Bounds without integrals for a sech-type well on the line

(a) A particle on the line has H = −d²/dx² + V with V = −4 sech⁴x + sech⁶x (ħ²/2m = 1). E₀ is its lowest energy. Enclose E₀ between the extremes of local energies.
(b) As in (a), with V = −20 sech⁴x + sech⁶x.
(c) As in (a), with V = −36 sech⁴x + sech⁶x.

Bounds are rounded outwards (lower ones down, upper ones up). Gaps and percentages come from the rounded numbers as printed.

(a) The ground state has no node, so work among even states. Put y = sech²x ∈ (0, 1], so that y′ = −2y tanh x, tanh²x = 1 − y and V = y³ − 4y².

The positive function φ = exp(−∫W dx) has the local energy U = Hφ/φ = V + W′ − W². Barta's inequality gives E₀ ≥ inf U. If φ has finite energy, its energy is an average of U, so E₀ ≤ sup U too.

With W = (a + by) tanh x, U = −a² + (a² − 2ab + a − 2b)y + (2ab − b² + 3b − 4)y² + (b² + 1)y³, and inf U is largest near a = 1.19 and b = 0.411. For W = (19/16 + 7y/16) tanh x,
  W′ = 5y/16 + 21y²/16 and W² = 361/256 − 95y/256 − 217y²/256 − 49y³/256
  U = −361/256 + 175y/256 − 471y²/256 + 305y³/256
  U + 287/200 = (305/256)y(y − 4/5)² + (17/256)(y − 101/170)² + 611/435200 ≥ 0
so E₀ ≥ −287/200 = −1.435.

The same form can make sup U small instead. For W = (5/4 + 3y/8) tanh x,
  W′ = y/2 + 9y²/8 and W² = 25/16 − 5y/8 − 51y²/64 − 9y³/64
  U = −25/16 + 9y/8 − 133y²/64 + 73y³/64
  −137/100 − U = 77/400 − 9y/8 + 133y²/64 − 73y³/64 = (y − 2/5)²(369/320 − 73y/64) + (1/80)(y − 4/5)² ≥ 0
so E₀ ≤ −137/100 = −1.37. Here W → 5/4 as x → ∞, so φ is normalizable.

So −1.435 ≤ E₀ ≤ −1.370, a gap of 4.7% of the binding energy. Numerically (uncertified) E₀ ≈ −1.3949. On the same scale the lower bound misses it by 2.9%, and the upper by 1.8%.

(b) Put y = sech²x ∈ (0, 1], so that y′ = −2y tanh x, tanh²x = 1 − y and V = y³ − 20y².

With W = (a + by) tanh x, U = −a² + (a² − 2ab + a − 2b)y + (2ab − b² + 3b − 20)y² + (b² + 1)y³, and inf U is largest near a = 3.71 and b = 1.55. For W = (37/10 + 47y/30) tanh x,
  W′ = 17y/30 + 47y²/10 and W² = 1369/100 − 629y/300 − 329y²/36 − 2209y³/900
  U = −1369/100 + 799y/300 − 1109y²/180 + 3109y³/900
  U + 1377/100 = (y − 9/10)²(64/1125 + 3109y/900) + (106/3125 − 971y/30000) ≥ 0
so E₀ ≥ −1377/100 = −13.77.

The same form can make sup U small instead. For W = (157/40 + 27y/20) tanh x,
  W′ = 49y/40 + 81y²/20 and W² = 24649/1600 − 7693y/1600 − 351y²/40 − 729y³/400
  U = −24649/1600 + 9653y/1600 − 287y²/40 + 1129y³/400
  −549/40 − U = (1 − y)[(1129/400)(y − 1741/2258)² + 3/1129] ≥ 0
so E₀ ≤ −549/40 = −13.725. Here W → 157/40 as x → ∞, so φ is normalizable.

So −13.770 ≤ E₀ ≤ −13.725, a gap of 0.85% of the zero-point energy (5.27). Numerically (uncertified) E₀ ≈ −13.7321. On the same scale the lower bound misses it by 0.72%, and the upper by 0.13%.

(c) Put y = sech²x ∈ (0, 1], so that y′ = −2y tanh x, tanh²x = 1 − y and V = y³ − 36y².

With W = (a + by) tanh x, U = −a² + (a² − 2ab + a − 2b)y + (2ab − b² + 3b − 36)y² + (b² + 1)y³, and inf U is largest near a = 5.25 and b = 2.21. For W = (21/4 + 11y/5) tanh x,
  W′ = 17y/20 + 33y²/5 and W² = 441/16 − 357y/80 − 913y²/50 − 121y³/25
  U = −441/16 + 85y/16 − 557y²/50 + 146y³/25
  U + 441/16 = 85y/16 − 557y²/50 + 146y³/25 = (146/25)y(y − 557/584)² + y/58400 ≥ 0
so E₀ ≥ −441/16 > −27.563.

The same form can make sup U small instead. For W = (111/20 + 77y/40) tanh x,
  W′ = 17y/10 + 231y²/40 and W² = 12321/400 − 1887y/200 − 28259y²/1600 − 5929y³/1600
  U = −12321/400 + 2227y/200 − 20101y²/1600 + 7529y³/1600
  −6881/250 − U = (y − 5/6)²(11329/2400 − 7529y/1600) + 187/432000 + y/6400 ≥ 0
so E₀ ≤ −6881/250 = −27.524. Here W → 111/20 as x → ∞, so φ is normalizable.

So −27.563 ≤ E₀ ≤ −27.524, a gap of 0.52% of the zero-point energy (7.47). Numerically (uncertified) E₀ ≈ −27.5299. On the same scale the lower bound misses it by 0.44%, and the upper by 0.079%.